Rotational levels of ¹³⁹La³⁵Cl up to J = 80

For the ¹Σ⁺ state of ¹³⁹La³⁵Cl, let ρ = r/(2.545 Å) > 0 be the scaled bond length and z = 1 − 1/ρ. At rotational quantum number J, in cm⁻¹,

H_J = 0.09317(−d²/dρ² + J(J + 1)/ρ²) + V, V = 313900z² − 369000z³ − 313000z⁴ − 529000z⁵ + 22000000z⁶.

The constant B = 0.09317 belongs to the reduced mass 27.936 u. V was fitted to CCSD(T)/def2-TZVPP energies from 2.32 to 2.87 Å (rms error 0.9 cm⁻¹ about its unrounded minimum) and made to keep a single well outside that range; the rounded numbers define H_J.

Bound the lowest eigenvalue E(J) for J ≤ 80, and the rotational constant B₀ = 0.09317⟨1/ρ²⟩ of the J = 0 state. All claims are about this model, not about experiment.

Bounds, including the coefficients of linear ones, the range of B₀'s percentage change and any figure marked "at least", are rounded outwards (lower ones down, upper ones up). Gaps and percentages come from the printed numbers.

By Sturm's theorem V ≥ 257300z² for all z < 1. The right side is Kratzer's potential, 257300/ρ² − 514600/ρ + 257300. Its 1/ρ² term joins the centrifugal one, leaving a Coulomb problem at any J. With g = 257300/0.09317 = 2761618.55 and n = ½ + √(g + (J + ½)²),

E(J) ≥ 257300·(1 − g/n²).

At J = 0, n = 1662.311902 and E ≥ 154.7; at J = 80, n = 1664.260439 and E ≥ 756.5. The curve 258000(z − 0.0004)² − 1, also under V and with its own g = 2769131.69, gives a lower bound β on the next level when n is raised by 1.

Trial functions ρ^p exp(−bρ) have rational moments. For J = 0 take p = 1831.9 and b = 1830, so that (3663.8 − k)⟨zᵏ⁺¹⟩ = (3.8 − 2k)⟨zᵏ⟩ + k⟨zᵏ⁻¹⟩ and ⟨z⟩ = 0.00104, ⟨z²⟩ = 0.000273525, ⟨z³⟩ = 5.515×10⁻⁷, ⟨z⁴⟩ = 2.24×10⁻⁷, ⟨z⁵⟩ = 3.46×10⁻¹⁰ and ⟨z⁶⟩ = 3.05×10⁻¹⁰. The kinetic energy is 0.09317·1830²/3662.8 = 85.1854 and ⟨V⟩ = 85.8595 − 0.2035 − 0.0701 − 0.0002 + 0.0067. The sum ε, rounded up below, is an upper bound, and with the variance σ² Temple's lower bound is ε − σ²/(β − ε).

J | Kratzer's bound | p | b | ε | σ² | β | Temple's bound
0 | 154.7 | 1831.9 | 1830 | 170.778 | 16.9 | 463.1 | 170.720
20 | 193.8 | 1832.1 | 1830 | 209.835 | 16.8 | 502.1 | 209.776
40 | 307.3 | 1832.8 | 1830 | 323.230 | 16.7 | 615.3 | 323.172
60 | 495.0 | 1830.9 | 1827 | 510.802 | 16.8 | 802.5 | 510.743
80 | 756.5 | 1829.4 | 1824 | 772.281 | 16.8 | 1063.3 | 772.222

At J = 80 the gap between the bounds, relative to the rotational energy 601.5, is 2.6% with Kratzer's curve (200 ms) and 0.0098% with Temple's (70 ms, given β). Mixing in the powers ρ^(p−2) to ρ^(p+2) gives [772.263942, 772.263956], or 2.3×10⁻⁶% (4 ms, given β, p and b), and with ρ^(p−4) to ρ^(p+4) the gap is 1.7×10⁻⁷% (7 ms). Those nine functions give 170.761392 ≤ E(0) ≤ 170.761393, 209.818187 ≤ E(20) ≤ 209.818188, 323.213458 ≤ E(40) ≤ 323.213459, 510.784964 ≤ E(60) ≤ 510.784965 and 772.263953 ≤ E(80) ≤ 772.263954.

H_J is linear in λ = J(J + 1), so E is a minimum of linear functions and concave in λ. It lies above the chord from λ = 0 to 6480, and below the line given by the J = 0 trial function, whose ⟨1/ρ²⟩ is 3660²/(3663.8·3662.8). For all 81 values of J at once,

170.761 + 0.0928244λ ≤ E(J) ≤ 170.778 + 0.0930023λ.

At J = 40 (λ = 1640) this reads 322.993016 ≤ E ≤ 323.301772. The chord loses 0.22 there, against 16 for Kratzer's curve.

B₀ is the slope at λ = 0, so it lies between the slopes of the chords on either side. The operator is just as well defined for the unphysical λ = ±¼. Thirteen functions give E ≥ 170.7381414425 at λ = −¼, E ≤ 170.7613924447 at 0 and E ≥ 170.7846434433 at ¼, so 0.093003994 ≤ B₀ ≤ 0.093004009. Zero-point motion thus changes the rotational constant of ¹³⁹La³⁵Cl by −0.1782% to −0.1781%. Dunham's first-order estimate, with ω = 2√(0.09317·313900) and a₁ = −369000/313900 − 2, is B + 3B²(1 + a₁)/ω = 0.093004356, too high by at least 3.4×10⁻⁷.

Concavity also makes the rigid rotor E(0) + B₀λ an upper bound. Its certified excess, beside the usual centrifugal estimate (0.09317²/313900)λ², is:

J | excess | estimate
20 | [0.0048814, 0.0048898] | 0.00487820
40 | [0.074483, 0.074510] | 0.074379
60 | [0.371045, 0.371102] | 0.370444
80 | [1.16331, 1.16342] | 1.16121

At J = 80 the estimate is too low by at least 0.0020.

Gaps and ratios use the printed bounds unless stated. Intermediate decimals and uncertified values are each rounded from full precision.